Extended Bose–Hubbard model on the ruby lattice at fixed chemical potential: moment bootstrap

Each site of the infinite ruby lattice (the 3.4.6.4 tiling) holds any number of bosons, n = b†b. A site has 2 hexagon bonds and 2 triangle bonds.
H = −Σ_hexagon (b_i†b_j + h.c.) − Σ_triangle (b_i†b_j + h.c.) + (2/3) Σ_hexagon n_i n_j + (2/3) Σ_triangle n_i n_j + (3/2) Σ n_i(n_i − 1) − Σ n_i.
Bound e, the lowest energy per site over all particle numbers.

Bounds and proved ranges are rounded outwards (lower ends down, upper ends up). Gaps come from the rounded bounds.

For a first lower bound, dropping (b_i − b_j)†(b_i − b_j) ≥ 0 and n_i n_j ≥ 0 from every bond leaves (3/2)n(n − 1) − 5n on each site. For n = 0, 1, 2, … this convex function starts 0, −5, −7, −6, −2, so e ≥ −7.

Trial states give the upper bounds −2.485 from a mean-field product with ⟨n⟩ = 0.98 and |⟨b⟩| = 0.96; −2.562 from a product of clusters of 3 sites.

The bootstrap works with the moments of a large periodic lattice's ground state, which stays a ground state when averaged over the space group, complex conjugation and the global phase. Let 1 be a neighbour of site 0 across a hexagon bond and 2 be a neighbour across a triangle bond, and average over the choices. Then
e = −⟨n⟩ + (3/2)⟨b†²b²⟩ − 2⟨b₀†b₁⟩ − 2⟨b₀†b₂⟩ + (2/3)⟨n₀n₁⟩ + (2/3)⟨n₀n₂⟩.
Minimizing this under constraints that the ground state obeys gives a lower bound. For any operators O, the matrix ⟨O†O′⟩ is positive (positivity), and ⟨[H, O]⟩ = 0 (stationarity). As no O can lower the energy, the matrix G(O, O′) = ½⟨O†[H, O′] + O′†[H, O]⟩ is positive too (stability). For example,
G(b, b) = ⟨n⟩ − 3⟨b†²b²⟩ + 2⟨b₀†b₁⟩ + 2⟨b₀†b₂⟩ − (4/3)⟨n₀n₁⟩ − (4/3)⟨n₀n₂⟩
G(b†, b†) = −1 + (23/3)⟨n⟩ + 3⟨b†²b²⟩ − 2⟨b₀†b₁⟩ − 2⟨b₀†b₂⟩ + (4/3)⟨n₀n₁⟩ + (4/3)⟨n₀n₂⟩
G(n, n) = 2⟨b₀†b₁⟩ + 2⟨b₀†b₂⟩
G(b², b²) = −⟨b†²b²⟩ − 6⟨b†³b³⟩ + 4⟨b₀†²b₀b₁⟩ + 4⟨b₀†²b₀b₂⟩ − (8/3)⟨b₀†²b₁†b₀²b₁⟩ − (8/3)⟨b₀†²b₂†b₀²b₂⟩
G(b†b², b†b²) = −2⟨b†²b²⟩ − 8⟨b†³b³⟩ − 3⟨b†⁴b⁴⟩ + 4⟨b₀†²b₀b₁⟩ + 4⟨b₀†²b₀b₂⟩ − (4/3)⟨b₀†²b₁†b₀²b₁⟩ − (4/3)⟨b₀†²b₂†b₀²b₂⟩ + 2⟨b₀†³b₀²b₁⟩ + 2⟨b₀†³b₀²b₂⟩ − (4/3)⟨b₀†³b₁†b₀³b₁⟩ − (4/3)⟨b₀†³b₂†b₀³b₂⟩
G(b†², b†²) = 2 + (152/3)⟨n⟩ + 37⟨b†²b²⟩ + 6⟨b†³b³⟩ − 8⟨b₀†b₁⟩ − 8⟨b₀†b₂⟩ + (32/3)⟨n₀n₁⟩ + (32/3)⟨n₀n₂⟩ − 4⟨b₀†²b₀b₁⟩ − 4⟨b₀†²b₀b₂⟩ + (8/3)⟨b₀†²b₁†b₀²b₁⟩ + (8/3)⟨b₀†²b₂†b₀²b₂⟩
G(b, b†b²) = −2⟨b†²b²⟩ − 3⟨b†³b³⟩ + 2⟨b₀†²b₀b₁⟩ + 2⟨b₀†²b₀b₂⟩ − (4/3)⟨b₀†²b₁†b₀²b₁⟩ − (4/3)⟨b₀†²b₂†b₀²b₂⟩

The first rung is positivity for the operators 1, b₀², b₀³, and b, b† and n on site 0 and its 4 neighbours. Later rungs add stationarity and stability, which grow with the moments in use, and these groups of operators with their adjoints (not counting any that the first rung has):
hops (8 operators): b_i†b_j, n_j on bonds at site 0
far (40 operators): b within three steps
two-step (28 operators): b_i†b_k for two-step paths that contain site 0, other than the hops
cubics (42 operators): b_i, n_i b_i, n_i b_j, b_i†b_j² on the hops' bonds
pairs (17 operators): b_i², b_i b_j there
quartics (25 operators): b_i†²b_i², b_i†²b_i b_j, n_i n_j there
integers: ⟨O†(n₀ − m)(n₀ − m − 1)O′⟩ is positive, for m = 0…3 and O of degree 2 or less
Each dual certificate is checked in interval arithmetic. Its residual is controlled by a priori bounds ⟨b†ᵏbᵏ⟩ ≤ 2.7, 4.5, 7.5, 15, … for k = 1, 2, …, which follow from G(bᵏ, bᵏ) ≥ 0.

Each row keeps the earlier constraints. Where there was a choice, the first column shows the gap that each candidate would leave, and the best was taken. Gaps to −2.562 are relative to the size of the best trial state's hopping energy, which is 3.76.
gap if added | added | moments | largest matrix | e ≥ | gap | seconds (other candidates excluded)
– | first rung | 13 | 6 | −3.728 | 31% | 0.03
– | stationarity and stability | 44 | 6 | −3.728 | 31% | 0.03
hops 9.9%, far 31%, two-step 13%, cubics 15%, pairs 31%, quartics 30%, integers 30% | hops | 174 | 14 | −2.933 | 9.9% | 0.08
far 9.9%, two-step 7.1%, cubics 8.5%, pairs 8.9%, quartics 8.4%, integers 9.9% | two-step | 280 | 42 | −2.829 | 7.1% | 0.2
far 6.8%, cubics 6.4%, pairs 6.1%, quartics 5.7%, integers 7.1% | quartics | 592 | 67 | −2.777 | 5.7% | 0.7
far 5.4%, cubics 5.3%, pairs 5.6%, integers 5.7% | cubics | 1260 | 67 | −2.760 | 5.3% | 3
far 4.4%, pairs 5.2%, integers 5.2% | far | 2678 | 67 | −2.729 | 4.4% | 18
pairs 4.4%, integers 4.4% | pairs | 2679 | 67 | −2.729 | 4.4% | 20
– | integers | 2700 | 67 | −2.728 | 4.4% | 20
The last rung has 191 stationarity equations. Its gap is 6.0% without stability, 5.6% without two-step, 5.3% without cubics, 5.2% without far, 5.1% without hops, 4.9% without quartics, 4.5% without stationarity and still 4.4% without pairs or without integers.

Some optimal moments of the first and last rungs follow. They are uncertified, and quantities at an optimum use their unrounded values. Extremizing a moment on the last rung, with the energy held below the best trial state's, proves a range for it. A dash marks a first-rung moment that isn't in e, or a range that wasn't calculated.
moment | first rung | last rung | proved range
⟨n⟩ | 1.15 | 1.02 | 0.90 to 1.09
⟨b†²b²⟩ | 0.17 | 0.64 | 0.46 to 0.76
⟨b₀†b₁⟩ | 1.15 | 0.96 | 0.78 to 1.02
⟨b₀†b₂⟩ | 1.147 | 0.975 | –
⟨n₀n₁⟩ | 1.316 | 0.908 | –
⟨b†³b³⟩ | – | 0.249 | –
At the last optimum, G(b, b†b²)² ≤ G(b, b) G(b†b², b†b²) reads 0.388² ≤ 0.562 × 2.02. The bounds leave open whether the density is exactly 1. In all, −2.728 ≤ e ≤ −2.562. Fitted to the last rung's moments, the operator A ≈ b₀ + 0.17n₀b₀ − 0.28 Σ_hexagon b_j − 0.42 Σ_triangle b_j + 0.034n₀ Σ_hexagon b_j + 0.038n₀ Σ_triangle b_j + 0.098 Σ_hexagon n_j b_j − 0.0089 Σ_triangle n_j b_j has ⟨A†A⟩ = 0.0014 before rounding, against 1.0 for its first term alone, so its square is a nearly tight constraint.

With stationarity, stability, hops, two-step and quartics added, at other chemical potentials:
coefficient of Σ n | e ≥ | trial state's e | ⟨n⟩
1/2 | −1.46 | −1.28 | 0.51 to 0.85
−1/4 | −2.07 | −1.87 | 0.65 to 0.99
−7/4 | −3.60 | −3.35 | 0.93 to 1.27
−5/2 | −4.52 | −4.26 | 1.07 to 1.41